A particle in an octomino

· A · B C
D E F G ·
H · · · ·

A to H are unit squares. Bound the lowest eigenvalue λ of the continuum −∇² in the lettered region, with ψ = 0 on its walls. Which shared edges matter most to the lower bound?

Bounds are rounded outwards (lower ones down, upper ones up). Gaps, losses and percentages come from the printed bounds.

Enlarging the region lowers λ, so the enclosing 5×3 box gives λ ≥ π²(1/25 + 1/9) ≥ 1.491. Rounding it into a disc of the same area 8 also lowers it (Faber–Krahn), so λ ≥ 2.4048²π/8 ≥ 2.271. Along a wall-to-wall chord of length ℓ, the kinetic energy is at least π²/ℓ² per unit probability. Summed over the axis-parallel chords through a point, 1/ℓ² is 1/16 + 1/4 = 5/16 in D, E and G; 1/4 + 1/4 = 1/2 in B; 1/16 + 1 = 17/16 in F; 1/4 + 1 = 5/4 in A, C and H. So λ ≥ 5π²/16 ≥ 3.084.

The inscribed 4×1 rectangle DEFG gives λ ≤ 17π²/16 ≤ 10.49. A better trial state mixes the normalized ground states of four rectangles, each extended by zero: u₁ on DEFG (4×1, level 10.49), u₂ on AE (1×2, level 12.34), u₃ on BG (1×2, level 12.34) and u₄ on DH (1×2, level 12.34). Where they overlap, (∫uᵢuⱼ, ∫∇uᵢ·∇uⱼ) is (0.347, 1.08) for u₁u₂; (0.144, 0.445) for u₁u₃ and u₁u₄. These are rounded to the safe side, and ψ = 5u₁ + 3u₂ + u₃ + u₄ has ∫ψ² ≥ 49.29 and ∫|∇ψ|² ≤ 439.29, so λ ≤ 8.913.

Hersch's method gives each shared edge its own number p, and adds p∫ψ² over that edge to the energy on one side and −p∫ψ² on the other, which changes nothing in total. Each square then separates into intervals with these Robin coefficients at their ends (∞ at walls), and λ is at least the lowest square's level. The table gives each interval's two coefficients and its ground state, with rounded constants and coordinates measured within the square, and adds up the exact levels, each rounded down.

square | x ends: ground state | y ends: ground state | level ≥
A | (∞, ∞): sin(πx) | (−1.9, ∞): sinh(1.80(1−y)) | 9.86 − 3.24 = 6.62
B | (∞, 1.9): sin(2.27x) | (−0.4, ∞): sin(1.26(1−y)) | 5.14 + 1.59 = 6.73
C | (−1.9, ∞): sinh(1.80(1−x)) | (∞, ∞): sin(πy) | −3.24 + 9.86 = 6.62
D | (∞, −0.4): sin(1.26x) | (1.9, ∞): sin(2.27(1−y)) | 1.59 + 5.14 = 6.73
E | (0.4, 1.6): cos(1.23x − 0.31) | (∞, 1.9): sin(2.27y) | 1.51 + 5.14 = 6.65
F | (−1.6, −0.6): cosh(1.79(1−x) − 0.35) | (∞, ∞): sin(πy) | −3.21 + 9.86 = 6.65
G | (0.6, ∞): sin(1.88(1−x)) | (∞, 0.4): sin(1.79y) | 3.53 + 3.20 = 6.73
H | (∞, ∞): sin(πx) | (∞, −1.9): sinh(1.80y) | 9.86 − 3.24 = 6.62

Hence λ ≥ 6.62, set by A, C and H. Subdividing tightens this. Each row below uses the optimal p on its grid for the lower bound, and Rayleigh–Ritz with piecewise biquadratic functions for the upper one. Graded parts grow as 1:3:5:… from both ends.

parts per side | numbers p | functions | lower | upper | gap/upper | time
1 | 7 | 15 | 6.67 | 7.95 | 16% | 7 ms
2 equal | 46 | 93 | 7.02 | 7.83 | 10% | 10 ms
4 equal | 220 | 441 | 7.36 | 7.75 | 5.0% | 30 ms
8 equal | 952 | 1905 | 7.54 | 7.72 | 2.3% | 0.1 s
8 graded | 952 | 1905 | 7.620 | 7.703 | 1.1% | 90 ms
16 graded | 3952 | 7905 | 7.675 | 7.700 | 0.32% | 0.4 s

The certificate's 6.62 closes 77% of the gap between the chords' 3.084 and the upper bound 7.700.

The undivided squares give 6.677 with optimal p. Here one edge at a time is held at p = 0, a plain Neumann cut, and the others are re-optimized.

edge | size of its best p | λ ≥ | loss
A–E | 1.89 | 4.965 | 1.712
D–H | 1.89 | 5.753 | 0.924
E–F | 1.61 | 5.915 | 0.762
B–C | 1.89 | 6.077 | 0.600
F–G | 0.54 | 6.135 | 0.542
D–E | 0.42 | 6.305 | 0.372
B–G | 0.42 | 6.638 | 0.039